Weighted clusters for a compass-type model on the frustrated bilayer kagome lattice, K = (1, 1, 1)

Spins 1/2 with Pauli matrices σ = (X, Y, Z) sit on the infinite frustrated bilayer kagome lattice. Its 2D cell has six sites (A1 to A6), and A3(−1,1) is A3 shifted by (−1,1) cells. Each cell's 27 bonds form three symmetry classes:
class 1, K₁ = 1: x-bonds A1–A3, A1–A3(−1,1), A1–A4, A1–A4(0,1), A2–A5, A2–A5(1,−1), A2–A6, A2–A6(1,0), A3–A4, A3–A4(1,0), A5–A6, A5–A6(0,1) (in a layer, making separate nets)
class 2, K₂ = 1: x-bonds A1–A5, A2–A3, A4–A6 (rungs, making dimers)
class 3, K₃ = 1: y-bonds A1–A2, A1–A6(0,1), A2–A4(1,0), A3–A5(1,−1), A3–A6, A4–A5; z-bonds A1–A2(−1,1), A1–A6, A2–A4, A3–A5, A3–A6(1,0), A4–A5(0,−1) (diagonals between the layers, making a connected net)
H = Σ K σᵞᵢσᵞⱼ counts each bond once. Here γ is the bond's own axis. Bound the ground-state energy per site, e.

Bounds are rounded outwards (lower ones down, upper ones up). Unless stated otherwise, gaps and percentages come from the printed numbers.

Let k₁, k₂, k₃ be the means of ⟨σᵞσᵞ⟩ over each class. Then e = 2k₁ + 0.5 k₂ + 2k₃. A symmetry that permutes the bonds' axes permutes X, Y and Z with them, by a rotation that includes time reversal if the permutation is odd. A site's half of its bonds splits by axis into anticommuting sums, with norms (2.5, 1, 1) at A1. Their squares add, so e ≥ −√(2.5² + 1² + 1²) ≥ −2.8723.

Any state bounds e from above. These repeat a unit along the given cell vectors, perhaps with commuting or disjoint gates on top, so that interval arithmetic can evaluate them on the infinite lattice.
optimized unit | repeated by | e ≤
18 unentangled spins | (1,1) (1,−2) | −1.2777
18 spins with 81 commuting gates exp(−iθSᶻSᶻ), one a bond, in local axes | (1,1) (1,−2) | −1.4307
one 14-site and one 10-site cluster | (2,0) (0,2) | −1.3800
one 16-site and one 2-site cluster joined by three 4-site and one 2-site gate | (1,1) (1,−2) | −1.4280

For Anderson's cluster bound, spread one cell's total couplings, 12 for k₁, 3 for k₂ and 12 for k₃, over the matching terms in a cluster, to make an operator W. Averaged over its symmetry copies, ⟨W⟩ = 6e in the ground state, so e ≥ λ/6 for its lowest eigenvalue λ. The weights can be tuned, and other terms added with weights that cancel over equivalent places, since neither changes that average. These are six of 48 clusters tried with tuned weights, each the best trade-off of bound and simplicity in its size range, except III, picked as a weaker contrast:
I, a 5-site simplex: A1, A2, A4, A5, A6
II, A1 with six of its nine neighbours: A1, A3(−1,1), A4(0,1), A5, A2(−1,1), A6(0,1), A3
III, a tetrahedron with four of its ten neighbours: A1, A2, A3, A5, A4(1,0), A4(0,1), A6(1,0), A6(0,1)
IV, A1 with eight of its nine neighbours: A1, A3(−1,1), A4(0,1), A5, A2(−1,1), A6(0,1), A3, A4, A2
V, a class-2 bond with its eight neighbours: A1, A5, A2, A3, A4, A6, A4(0,1), A6(0,1), A2(−1,1), A3(−1,1)
VI, a triangle with nine of its eleven neighbours: A1, A2, A5, A6, A3, A4, A6(0,1), A2(−1,1), A4(0,1), A3(−1,1), A5(1,−1), A1(1,−1)

The table has certified lower bounds on e, with the number of free weights in brackets. The gap is from a row's best bound to the best trial state's energy, relative to that energy's magnitude, 1.4307.
cluster | sites | bonds by class | equal weights | tuned weights | added pair terms | added four-site terms | gap | seconds
I | 5 | 4+2+4 | −2.0718 | −1.8898 (3) | −1.8210 (9) | −1.7756 (28) | 24% | 0.2
II | 7 | 7+3+7 | −1.8621 | −1.7476 (14) | −1.7383 (46) | not run | 21% | 0.4
III | 8 | 6+4+6 | −2.7984 | −2.7585 (3) | −2.7585 (9) | −2.7585 (81) | 93% | 0.7
IV | 9 | 10+4+10 | −1.7779 | −1.6911 (21) | −1.6746 (91) | not run | 17% | 4
V | 10 | 12+5+12 | −1.7274 | −1.6567 (3) | −1.6516 (8) | not run | 15% | 0.7
VI | 12 | 14+6+14 | −1.8144 | −1.6362 (17) | −1.6301 (74) | not run | 14% | 15
On VI, tuned weights close 46% of the gap from −1.8144 and added pair terms 1.6%. The 7 sites of II beat the 8 of III by 1.0202.

Number the sites of V from 1 to 10. Each row's terms share its weight evenly.
for | terms | equal weight | mean in a ground state of that W | tuned weight
k₁ | 1–4, 1–5, 1–7, 1–10, 2–3, 2–6, 2–8, 2–9 | 8 | −0.052 | 8.42
k₁ | 3–6, 4–5, 7–10, 8–9 | 4 | −0.620 | 3.58
k₂ | 1–2 | 0.6 | −0.425 | 1.65
k₂ | 3–4, 5–6, 7–8, 9–10 | 2.4 | −0.621 | 1.35
k₃ | 1–3, 1–6, 1–8, 1–9, 2–4, 2–5, 2–7, 2–10 | 8 | −0.454 | 9.59
k₃ | 3–5, 4–6, 7–9, 8–10 | 4 | −0.522 | 2.41
Equal weights let k₁ be −0.620 on 3–6 but −0.052 on the equivalent 1–4. Tuning gives these two terms the weights 0.90 and 1.1, and both means become −0.247 in a mixture of the tuned W's lowest states. With these rounded weights, interval Cholesky factorization proves W ≥ −9.9401, so e ≥ −1.6567.

That optimum still tells apart operators that the lattice makes equivalent. Added terms equalize the sets (a) and (b) in turn, each the best of up to four tried, using two of the five further free weights.
set | added terms | mean just before its turn | weight
(a) | Y₁Y₂, Z₁Z₂ | 0.233 | 0.175
(a) | Y₃Y₄, Y₅Y₆, Y₇Y₈, Y₉Y₁₀, Z₃Z₄, Z₅Z₆, Z₇Z₈, Z₉Z₁₀ | −0.053 | −0.175
(b) | X₁X₃, X₁X₆, X₁X₈, X₁X₉, X₂X₄, X₂X₅, X₂X₇, X₂X₁₀ | 0.208 | 0.274
(b) | X₃X₅, X₄X₆, X₇X₉, X₈X₁₀ | 0.145 | −0.274
The six earlier weights are now 8.65, 3.35, 1.64, 1.36, 9.188, 2.812. With this rounding, W ≥ −9.9121, so e ≥ −1.6521, a gain of 0.0046. With unrounded weights, the two steps bring 70% and 30% of the gain. The table's −1.6516 comes from a separate certificate, with all eight free weights tuned to seven decimals.

The best lower bound is the table's entry for VI with added pair terms, whose certificate isn't printed. So −1.6301 ≤ e ≤ −1.4307, which is 0.1530 to 0.3524 below the unentangled state's −1.2777.
uncertified mean | optimum of cluster VI | best trial state | difference × coefficient in e
k₁ | −0.2510 | −0.2653 | −0.0286
k₂ | −0.5090 | −0.5586 | −0.0248
k₃ | −0.4368 | −0.3104 | 0.2528
The last column adds up to 0.1994, which is cluster VI's gap.

Retuning cluster V, without added terms, at other values of K₃ gives these bounds, beside its uncertified means:
K₃ | e ≥ | k₁ | k₂ | k₃
0.25 | −1.1955 | −0.33 | −0.96 | −0.12
0.5 | −1.2866 | −0.31 | −0.85 | −0.25
0.75 | −1.4453 | −0.28 | −0.63 | −0.38
1.25 | −1.9007 | −0.22 | −0.38 | −0.51
1.5 | −2.1651 | −0.19 | −0.32 | −0.54
2 | −2.7297 | −0.15 | −0.23 | −0.58
Used as a trial state at another K₃, the original ground state has energy e + (2k₃)(K₃ − 1), which can't be below that row's bound. Since e ≤ −1.4307, K₃ = 2 gives k₃ ≥ (−2.7297 + 1.4307)/2 ≥ −0.650 and K₃ = 0.25 gives k₃ ≤ (−1.1955 + 1.4307)/(−1.5) ≤ −0.156.